Frustrating spins 2 and 7/2 on a triangular antiprism

Sites 1, 2, 3 have spin s = 7/2; sites 4, 5, 6 have spin s = 2. H = Σ J Sᵢ·Sⱼ over 12 bonds:
J = 1 on 1–4, 1–5, 2–5, 2–6, 3–4, 3–6
J = x on 1–2, 1–3, 2–3, 4–5, 4–6, 5–6
As x rises from 0, bound the first point x* at which the ground state's total spin changes.

Bounds are rounded outwards (lower ones down, upper ones up), and the intercepts and slopes of the states' lines are rounded up. Percentages come from the printed bounds.

Write H = A + xB. For x ≤ 0, Lieb–Mattis applies to the sublattices {1,2,3} and {4,5,6}, of spins 3×7/2 = 21/2 and 3×2 = 6, so S = 9/2. Let E be the lowest energy with S = 9/2, and F that of the other 16 sectors. Certified diagonalization (0.7 s) gives, at x = 0:
S | multiplets | energy ≥ | slope ⟨B⟩ ≤
1/2 | 208 | −34.205 | 6.465
3/2 | 395 | −37.490 | 15.083
5/2 | 540 | −40.749 | 24.642
7/2 | 631 | −44.069 | 35.113
9/2 | 665 | −47.407 | 46.553
11/2 | 645 | −43.619 | 46.737
13/2 | 581 | −39.150 | 46.946
15/2 | 490 | −34.005 | 47.168
The 9 sectors left out have energy ≥ −28.187.

Split B into solvable pieces, with S(…) summing spins:
  0.5 S(1,2,3)² ≥ 0.5×(1/2)×(3/2) = 0.375
  0.5 S(4,5,6)² ≥ 0
Subtract the squares' s(s+1) terms, 1.5×15.75 + 1.5×6 = 32.625. So B ≥ 0.375 − 32.625 = −32.25. By Weyl, F ≥ −44.069 − 32.25x while E's state at x = 0 gives E ≤ −47.406 + 46.553x, so x* ≥ 3.337/78.803 ≥ 0.0423.

E and F are concave, so they lie above their chords and below their states' lines ⟨A⟩ + x⟨B⟩. The spin holds while one of E's lines is under F's chords, and has changed once one of F's lines is under E's chords. A coarse scan first finds the spin changed at x = 0.5, so start there.
x = 0.5: E ≥ −31.023 with line −23.282 − 15.479x, and F ≥ −39.353 (S = 1/2) with line −26.15 − 26.403x.
  −47.406 + 46.553x minus F's chord is −3.337 at 0 and 15.2235 at 0.5, so x* ≥ 0.5×3.337/18.5605 ≥ 0.089.
  −26.15 − 26.403x minus E's chord is 21.257 at 0 and −8.3285 at 0.5, so x* ≤ 0.5×21.257/29.5855 ≤ 0.36.
x = 0.2: E ≥ −38.309 with line −47.086 + 43.888x, and F ≥ −37.335 (S = 7/2) with line −43.639 + 31.528x.
  [0, 0.2] is safe: at worst, at 0.2, −38.308 < −37.335.
  −47.086 + 43.888x minus F's chord is −0.9734 at 0.2 and 14.211 at 0.5, so x* ≥ 0.2 + 0.3×0.9734/15.1844 ≥ 0.21.
  −26.15 − 26.403x minus E's chord is 6.8784 at 0.2 and −8.3285 at 0.5, so x* ≤ 0.2 + 0.3×6.8784/15.2069 ≤ 0.34.
x = 0.3: E ≥ −34.086 with line −46.074 + 39.962x, and F ≥ −34.563 (S = 3/2) with line −33.539 − 3.41x.
  −46.074 + 39.962x minus F's chord is −0.7466 at 0.2 and 0.4776 at 0.3, so x* ≥ 0.2 + 0.1×0.7466/1.2242 ≥ 0.260.
  −33.539 − 3.41x minus E's chord is 4.088 at 0.2 and −0.476 at 0.3, so x* ≤ 0.2 + 0.1×4.088/4.564 ≤ 0.290.
x = 0.28: E ≥ −34.8965 with line −46.4003 + 41.0854x, and F ≥ −34.9436 (S = 7/2) with line −42.7144 + 27.7532x.
  −46.4003 + 41.0854x minus F's chord is −0.84822 at 0.2 and 0.047212 at 0.28, so x* ≥ 0.2 + 0.08×0.84822/0.895432 ≥ 0.2757.
  −42.7144 + 27.7532x minus E's chord is 1.14524 at 0.2 and −0.047004 at 0.28, so x* ≤ 0.2 + 0.08×1.14524/1.192244 ≤ 0.2769.
x = 0.276: E ≥ −35.0612 with line −46.4549 + 41.2819x, and F ≥ −35.0552 (S = 7/2) with line −42.79 + 28.0253x.
  [0.2, 0.276] is safe: at worst, at 0.276, −35.061 < −35.056.
  −46.4549 + 41.2819x minus F's chord is −0.0058956 at 0.276 and 0.047632 at 0.28, so x* ≥ 0.276 + 0.004×0.0058956/0.0535276 ≥ 0.2764.
  −42.79 + 28.0253x minus E's chord is 0.0061828 at 0.276 and −0.046416 at 0.28, so x* ≤ 0.276 + 0.004×0.0061828/0.0525988 ≤ 0.2765.

So 0.2764 ≤ x* ≤ 0.2765. The width is 0.036% of the lower end, and Weyl's bound reached 15% of that end. To first order in x, S = 7/2 would cross at (−44.069 + 47.407)/(46.553 − 35.113) ≈ 0.292. Classical spins start to cant near 0.259. Further diagonalization finds a ground state with S = 7/2 at x = 0.278; S = 1/2 at x = 0.5, 1, 1.5, 2, 3, 5 and 10.